The low levels of Li₂H₅¹⁰⁺ as a piece of the square lattice

Nuclei 1–7, of charges 1, 1, 3, 1, 1, 3, 1, are fixed in the xy plane at (0,0), (1,0), (1,1), (2,1), (3,0), (3,1) and (4,0), in units of 0.5. An electron in ℝ³, at distances r₁, …, r₇ from them, has H = −½Δ − 1/r₁ − 1/r₂ − 3/r₃ − 1/r₄ − 1/r₅ − 3/r₆ − 1/r₇ in atomic units. Which levels lie below −5.61125, and in what order?

Bounds are rounded outwards (lower ones down, upper ones up). Gaps come from the printed bounds.

The point group C₂v makes the sites within {1,7}, {2,5} and {3,6} equivalent. Its 4 symmetry sectors are named here by a function that belongs to each, about the centroid, (s) being the invariant one. The second level of (s) is called 2(s). One s orbital on each of the 7 sites spans 4×(s) and 3×(x), and the 21 p orbitals span 7×(s), 7×(x), 4×(z) and 3×(xz).

The table gives the distances Rᵢⱼ and, from their unrounded values, the potential of the other charges Zⱼ and ⟨H⟩ (rounded up) in each nucleus's own 1s orbital.
site | to 1 | to 2 | to 3 | to 4 | to 5 | to 6 | to 7 | Σ Zⱼ/Rᵢⱼ | 1s energy
1 | 0 | 0.5 | 0.707 | 1.12 | 1.5 | 1.58 | 2 | 10.2 | −7.31
2 | 0.5 | 0 | 0.5 | 0.707 | 1 | 1.12 | 1.5 | 13.8 | −8.30
3 | 0.707 | 0.5 | 0 | 0.5 | 1.12 | 1 | 1.58 | 9.94 | −13.8
4 | 1.12 | 0.707 | 0.5 | 0 | 0.707 | 0.5 | 1.12 | 16.6 | −8.91

By Birman–Schwinger, the levels below −(3.35)²/2 are as many as the eigenvalues above 3.35 of Σ ZᵢPᵢₙ/n, where Zᵢ is site i's charge and Pᵢₙ projects on its shell n of Sturmians (hydrogen orbitals with exponent 3.35) in the inner product of −½Δ + 5.61125. Past shell N, replacing 1/n by 0 can only lower that count, and by 1/(N+1) only raise it. The larger count is finite once 11/(N+1) < 3.35, from N = 3 on. Interval arithmetic gives these numbers of levels in each sector, and of states in all:
N | (s) | (x) | (z) | (xz) | states | time
2 | ≥1 | ≥1 | ≥0 | ≥0 | ≥2 | 10 ms
3 | 2–7 | 1–4 | 1–2 | 0–1 | 4–14 | 20 ms
4 | 4 | 2–3 | 1 | 0–1 | 7–9 | 30 ms
6 | 4 | 3 | 1 | 1 | 9 | 80 ms
So exactly 9 states, not counting spin, lie below −5.61125.

Moving the exponent from 3.35 until a count changes encloses each level E.
level | N=4 (0.2 s) | N=8 (0.9 s) | N=11 (6.5 s) | functions | last gap/(−E)
1(s) | [−15.7, −14.5] | [−15.39, −15.26] | [−15.358, −15.309] | 1019 | 0.3%
2(s) | [−9.41, −8.52] | [−9.208, −9.150] | [−9.198, −9.180] | 1019 | 0.2%
3(s) | [−8.33, −6.58] | [−7.932, −7.835] | [−7.915, −7.886] | 1019 | 0.4%
4(s) | [−7.05, −5.69] | [−6.64, −6.50] | [−6.608, −6.558] | 1019 | 0.8%
1(x) | [−13.6, −11.5] | [−13.08, −12.86] | [−13.031, −12.945] | 983 | 0.7%
2(x) | [−7.87, −5.72] | [−7.31, −7.12] | [−7.272, −7.209] | 983 | 0.9%
3(x) | [−6.30, −4.52] | [−5.93, −5.81] | [−5.905, −5.869] | 983 | 0.6%
1(z) | [−8.42, −7.87] | [−8.325, −8.302] | [−8.3210, −8.3158] | 785 | 0.06%
1(xz) | [−6.34, −5.08] | [−6.114, −6.065] | [−6.107, −6.095] | 755 | 0.2%
Of 27 pairs of levels in different sectors, these columns order 19, 27 and 27. N = 11 proves 1(s) < 1(x) < 2(s) < 1(z) < 3(s) < 2(x) < 4(s) < 1(xz) < 3(x).

The first excitation, to 1(x), costs between 2.27 and 2.42.

With all lengths times 2, N = 11 gives 1(s) in [−9.82, −9.60], 1(x) in [−9.54, −9.26], 2(s) in [−6.67, −6.51], 1(z) in [−5.652, −5.637], 3(s) in [−6.317, −6.283], 2(x) in [−5.898, −5.808], 4(s) in [−4.98, −4.86], 1(xz) in [−4.862, −4.830] and 3(x) in [−4.760, −4.712]. So on the way 1(z) crosses 3(s) and 1(z) crosses 2(x).